The saturation field of the Kondo lattice model on the kagome lattice

Spin-½ electrons move on an infinite two-dimensional lattice with sites A, B and C in each cell. Each site i also has a localized spin ½, labelled i′. Each cell's bonds, with the far end's cell offset in brackets, are A–B, A–C, B–C, B–A(1,0), C–A(0,1), B–C(1,−1). Each site has four bonds.

  H = −Σ_bonds t T_ij + Σ_sites J_K S_i·S_i′,

with T_ij = Σ_σ (c†_iσ c_jσ + h.c.), n_i = n_i↑ + n_i↓ and S_i the spin at i. Here t = 1 and J_K = 1.5. There is n = 1 electron per site. A field adds −ω times the total Sᶻ. What is the least ω = ω_c at which the state with all spins up is a ground state?

Bounds are rounded outwards (lower ones down, upper ones up), and Lanczos's values of Δ up. Percentages come from the printed bounds.

A lower bound on ω_c. The polarized state cannot hop, and is an eigenstate of H with energy 0.375 per site. If one flipped spin changes H by Δ, a dilute gas of them wins for ω < −Δ. Apply S⁻_A − S⁻_B, summed over the cells R with phase exp(ik·R) at k = (0, π). Lanczos's recursion from this state has the diagonal elements −0.75, −0.75, −0.75, −0.75, −0.75 and squared couplings 12.5625, 640/67, 19057/2010, ≈8.6205. Numbers marked ≈ are rounded from exact fractions, which the later steps use. Two vectors give Δ = −0.75 − √(0 + 12.5625) ≤ −4.2943, and further ones −5.4526, −5.9672 and −6.2120.
A larger basis has every configuration, up to translation, that H reaches in a few steps from a flip within one site. With 138 of them, the lowest Δ is about −6.338 at k = (0, 0), −6.391 at (0, π/2), −6.413 at (0, π), −6.398 at (π/3, −π/3), −6.419 at (2π/3, −2π/3), −6.404 at (2π/3, 2π/3) and −6.415 at (π, π/2). At k = (2π/3, −2π/3) the proved bounds are:
steps | configurations | ω_c is at least
1 | 18 | 4.6810
2 | 42 | 5.6265
3 | 84 | 6.2464
4 | 138 | 6.4194
6 | 288 | 6.5927
9 | 606 | 6.6756
11 | 888 | 6.6988
The flip can also fall apart. A hole at k = (0, 0) changes H by at most −2.3750, and a distant down electron at k = (0, 0) by at most −4.3750, so ω_c ≥ 6.75, which is better.

An upper bound. Spread the terms of one cell of H − ωSᶻ − μ Σ n_i over equivalent places in a cluster operator h. The whole is then a positive sum of symmetric copies of h, so if all spins up is lowest in each, it is an exact ground state. The table has the least ω for which this was proved, with each type of term's total shared equally and with the shares optimized. All sites are equivalent. Sites are named by position, so B10 is site B of cell (1,0).
row | sites | bonds | equal weights | optimized | excess over 6.75 | seconds
(a) | A00 B00 | 1 | 8.786 | 8.786 | 30% | <0.1
(b) | A00 B00 C00 | 3 | 6.782 | 6.782 | 0.47% | <0.1
(c) | A00 B00 C00 A01 | 4 | 8.075 | 6.782 | 0.47% | 0.6

Row (a), with sites numbered from 1 as listed, has bonds 12. At ω = 8.79 and μ = 0, take
  h = −6 T_12 + 4.5(S_1·S_1′ + S_2·S_2′)/2 − 26.37(Sᶻ_1 + Sᶻ_2)/2 − 26.37(Sᶻ_1′ + Sᶻ_2′)/2.
All spins up has −25.245. With Sᶻ lower by ½, 1, 3/2, … the lowest levels exceed that by about 0.03, 0.007, 11.46, 13.05, 24.64, 26.38, 39.59, 52.74. So ω_c ≤ 8.79. The table's 8.786 has a separate certificate, not shown, with less rounded coefficients.

Row (b) has bonds 12 13 23. At ω = 6.79 and μ = −0.984, take
  h = −6(T_12 + T_13 + T_23)/3 + 4.5(S_1·S_1′ + S_2·S_2′ + S_3·S_3′)/3 + 2.952(n_1 + n_2 + n_3)/3 − 20.37(Sᶻ_1 + Sᶻ_2 + Sᶻ_3)/3 − 20.37(Sᶻ_1′ + Sᶻ_2′ + Sᶻ_3′)/3.
All spins up has −16.293. The levels exceed that by about 0.004, 0.009, 0.01, 5.49, 6.71, 11.86, 13.50, 19.07, 20.38, 27.17, 33.95, 40.74. So ω_c ≤ 6.79. The table's 6.782 has a separate certificate.

Result: 6.75 ≤ ω_c ≤ 6.782. So no larger complex can lie more than 0.032 per flip below the best of the trial states. The upper bound comes from the separate certificate for row (b).